Partition function of an Ising antiferromagnet on a bipyramid over an 8-gon

Spins σ = ±1 on sites a to j have H = −ΣJσσ′ over 24 bonds.
J = −1: ab, ac, ad, ae, af, ag, ah, ai, bc, bi, bj, cd, cj, de, dj, ef, ej, fg, fj, gh, gj, hi, hj, ij
Bound ln Z at kT = 2.

Bounds are rounded outwards (lower ones down, upper ones up), and the gaps between them come from the printed numbers.

As a trial state, keep only the tree ac, ae, ag, ai, bj, dj, ef, gj, hj. Correlations multiply along it, with t = tanh(1/2) = 0.4621, so the other bonds' J⟨σσ⟩ are: ab via gj, t³; ad via gj, t³; af via e, −t²; ah via gj, t³; bc via jga, −t⁴; bi via jga, −t⁴; cd via agj, −t⁴; cj via ag, t³; de via jga, −t⁴; ej via ag, t³; fg via ea, t³; fj via eag, −t⁴; gh via j, −t²; hi via jga, −t⁴; ij via ag, t³. Gibbs–Bogoliubov adds (−2t² + 7t³ − 6t⁴)/T to 10 ln 2 + 9 ln cosh(1/2), so ln Z ≥ 8.007. Retuning the tree's correlations gives 8.152, with ag moving most, to −0.81.

If a random tree contains each bond with probability ρ, then H is the mean of tree models with couplings J/ρ, and convexity bounds ln Z from above. With the three trees
ae, af, bc, cd, de, dj, fg, gh, ij
ab, ad, ah, bj, cj, de, ef, gj, hi
ac, ag, ai, bi, dj, ej, fj, gj, hj
equally likely, ln Z ≤ 10 ln 2 + 7 ln cosh(3/2) + 2 ln cosh(3/4) ≤ 13.437. Over all 150,528 spanning trees, ρ is the effective resistance: 59/168 on ab, ac, ad, ae, af, ag, ah, ai, bj, cj, dj, ej, fj, gj, hj, ij; 71/168 on bc, bi, cd, de, ef, fg, gh, hi. That gives 13.314.

Any n sites can hold Σρ ≤ n − 1, and within that limit the best ρ evens out |J|/ρ. The densest part is the whole graph, with Σ|J| = 24 for nine tree bonds. So ln Z ≤ 10 ln 2 + 9 ln cosh(4/3) ≤ 13.298, whatever the signs.

Splitting Z by the relative signs of some spins merges them into one, which feels the sum of their fields. Each line bounds one branch's ln Z with its own best ρ, after any constant ΣJσσ′/T among the merged spins.
b = c: field −2a − d − i − 2j; −1/2 + 9 ln 2 + 8 ln cosh(23/16) ≤ 12.1323
b = −c: field d − i; 1/2 + 9 ln 2 + 7 ln cosh(17/14) + ln cosh(1) ≤ 11.4116
b = c = a: field −2d − e − f − g − h − 2i − 2j; −3/2 + 8 ln 2 + 7 ln cosh(3/2) ≤ 10.0333
b = c = −a: field e + f + g + h − 2j; 1/2 + 8 ln 2 + 5 ln cosh(13/10) + 2 ln cosh(1) ≤ 10.3053
b = −c = a: field −e − f − g − h − 2i; 1/2 + 8 ln 2 + 6 ln cosh(5/4) + ln cosh(1) ≤ 10.2935
b = −c = −a: field 2d + e + f + g + h; 1/2 + 8 ln 2 + 6 ln cosh(5/4) + ln cosh(1) ≤ 10.2935
b = c = a = f: field −2d − 2e − 2g − h − 2i − 3j; −2 + 7 ln 2 + 6 ln cosh(5/3) ≤ 8.9035
b = c = a = −f: field −2d − h − 2i − j; −1 + 7 ln 2 + 4 ln cosh(5/4) + 2 ln cosh(1) ≤ 7.2626
b = c = −a = f: field h − 3j; 1 + 7 ln 2 + ln cosh(3/2) + 3 ln cosh(1) + 2 ln cosh(3/4) ≤ 8.5254
b = c = −a = −f: field 2e + 2g + h − j; 7 ln 2 + 4 ln cosh(5/4) + 2 ln cosh(1) ≤ 8.2626
b = −c = a = f: field −2e − 2g − h − 2i − j; 7 ln 2 + 5 ln cosh(7/5) + ln cosh(1) ≤ 9.1153
b = −c = a = −f: field −h − 2i + j; 1 + 7 ln 2 + 3 ln cosh(7/6) + ln cosh(1) + 2 ln cosh(3/4) ≤ 8.5006
b = −c = −a = f: field 2d + h − j; 1 + 7 ln 2 + 6 ln cosh(1) ≤ 8.4548
b = −c = −a = −f: field 2d + 2e + 2g + h + j; 7 ln 2 + 5 ln cosh(7/5) + ln cosh(1) ≤ 9.1153
The table sums Z over these branches and those of further splits, giving each its own retuned tree for the lower bound. The spins are picked greedily for the upper bound, in an untimed search. Gaps are relative to ln Z − 10 ln 2, which by enumeration is 1.998.
spins merged | ln Z ≥ | ln Z ≤ | gap | time
bc | 8.365 | 12.529 | 208% | 0.1 s
bca | 8.541 | 11.624 | 154% | 0.2 s
bcaf | 8.694 | 10.726 | 102% | 0.3 s
bcafg | 8.760 | 9.919 | 58% | 0.5 s
bcafgj | 8.814 | 9.625 | 41% | 0.7 s
bcafgjd | 8.872 | 9.277 | 20% | 1 s

Of 16 rings of 3 bonds, all are frustrated; of 44 rings of 4 bonds, none is frustrated. Enumeration gives the levels −8 (×98), −4 (×240), 0 (×400), 4 (×192), … and ln Z = 8.929. Bethe's choice ρ = 1 gives 9.814, which the bounds already show to be too high. At other temperatures, without branching, ln Z is bounded as follows.
T | tree ≥ | exact | reweighted ≤
8 | 6.99 | 7.10 | 7.43
4 | 7.20 | 7.53 | 8.80
1 | 11.53 | 12.63 | 24.74
1/2 | 19.46 | 20.59 | 48.70